43 + 10 unequal charges on the sphere S⁵ with the Riesz repulsion 1/r²

53 classical particles lie on the unit sphere in ℝ⁶: 43 of kind A with charge q = 1 and 10 of kind B with charge q = 4. A pair at chord distance r has the energy qq′ times 1/r². Enclose the lowest total energy E₀.

Bounds are rounded outwards (lower ones down, upper ones up). Unless stated otherwise, gaps come from the printed bounds.

With t = x·y = 1 − r²/2, two unit charges have f(t) = 1/(2 − 2t). The zonal polynomials of S⁵ are P₁ = t, P₂ = (6t² − 1)/5, P₃ = (8t³ − 3t)/5, P₄ = (80t⁴ − 48t² + 3)/35, … By the addition theorem, Σ_ij z_i z_j P_k(t_ij) ≥ 0 for any weights z.

First take z = q. Then any h = Σ c_k P_k ≤ f with c₁, c₂, … ≥ 0 gives E₀ ≥ [6889c₀ − 203h(1)]/2, as Σq = 83 and Σq² = 203. That is the Delsarte–Yudin problem for M = 6889/203 ≈ 33.936 equal particles. If their low multipoles vanished, a particle's partners would have Σ t^j = M⟨t^j⟩ − 1, with the uniform average ⟨t^j⟩, that is −1, 4.656, −1, 1.121, −1, … The best h of degree m touches f at the nodes t of their Gauss or Radau rule, with weights w, and proves 101.5 Σ w f. The table uses the unrounded t and w.
m | t (w) | f(t) | lower bound
1 | −0.030 (32.94) | 0.4853 | 1622
2 | −1 (4.28), 0.114 (28.66) | 0.2500, 0.5646 | 1750
3 | −0.473 (13.76), 0.287 (19.17) | 0.3395, 0.7014 | 1839.2
4 | −1 (0.57), −0.402 (14.7), 0.311 (17.67) | 0.2500, 0.3565, 0.7252 | 1846.8

A single h touches f at the same t for all pairs, whatever their charges. Instead give pairs of the kinds a and b their own h_ab = c_ab + Σ G_k[a, b] P_k ≤ f. If the matrices G_k are positive semidefinite, each multipole term T_k = ½ Σ_ij q_i q_j G_k[a_i, a_j] P_k(t_ij) is nonnegative, and E is a constant plus Σ_pairs qq′(f − h_ab) + Σ T_k. A certificate of degree 4, checked in interval arithmetic, is
h_AA = 0.61629 + 0.7862 P₁ + 0.7392 P₂ + 0.5613 P₃ + 0.242 P₄
h_AB = 0.60506 + 0.7084 P₁ + 0.5881 P₂ + 0.346 P₃ + 0.0995 P₄
h_BB = 0.58897 + 0.6393 P₁ + 0.4679 P₂ + 0.2133 P₃ + 0.041 P₄
The G_k pass an exact positivity test, with determinants 0.00079, 1.0×10⁻⁵, 9.3×10⁻⁶, 2.2×10⁻⁵. The constant is qq′c_ab for each pair, less ½q² Σ_k G_k[a, a] for each particle:
E₀ ≥ 903 × 0.61629 + 1720 × 0.60506 + 720 × 0.58897 − 21.5 × 2.3287 − 80 × 1.3615 = 1862.28442.

Semidefinite programs give the best certificates. The middle columns are the dual optimum's nearest shell with at least 0.05 partners, as t (partners), and are uncertified.
degree | A around A | A around B | B around B | lower bound | seconds
1 | 0.005 (42) | −0.032 (43) | −0.07 (9) | 1623 | 0.04
2 | 0.173 (34.96) | 0.111 (38.7) | 0.045 (7.66) | 1753 | 0.06
4 | 0.479 (16.25) | 0.292 (25.31) | 0.131 (6.18) | 1862.3 | 0.1
5 | 0.5 (15.56) | 0.323 (19.79) | 0.133 (7.66) | 1868.15 | 0.2
6 | 0.498 (15.11) | 0.331 (20.23) | 0.144 (6.89) | 1869.24 | 0.2
10 | 0.498 (15.23) | 0.331 (19.95) | 0.145 (6.99) | 1869.26 | 0.3
18 | 0.498 (15.23) | 0.331 (19.95) | 0.145 (6.99) | 1869.26 | 0.6

The best of 800 numerical descents has its nearest pairs in these ranges (up to four in a row).
pairs | t (partners) | energy of all such pairs
A around A | 0.64 to −0.9 (41.95), −0.97 (0.05) | 548.16
A around B | 0.38 to 0.19 (21.2), −0.1 to −0.26 (13.8), −0.38 to −0.54 (8) | 964.30
B around B | 0.18 to 0.16 (6), −0.66 to −0.67 (3) | 360.01
So 1869.26 ≤ E₀ ≤ 1872.47. Relative to the correlation energy (the 356.2 saved over random positions), the gap is 7.2% with a single h of degree 4, and with matrices 70% at degree 1, 34% at 2, 2.9% at 4, 1.2% at 5, 0.91% at 6, 0.90% at 10 and 0.90% at 18.

From unrounded values, the last gap comes from f − h on AA pairs (28%), f − h on AB pairs (20%), T₆ (16%), T₄ (12%) and other terms, each no larger (24% in all). In the degree-18 certificate, the top eigenvectors of G₁, G₂, …, times the charges, weight a B 3.51, 2.95, 2.15, 1.1, −0.16, −1.55 times as much as an A, against the charge ratio 4.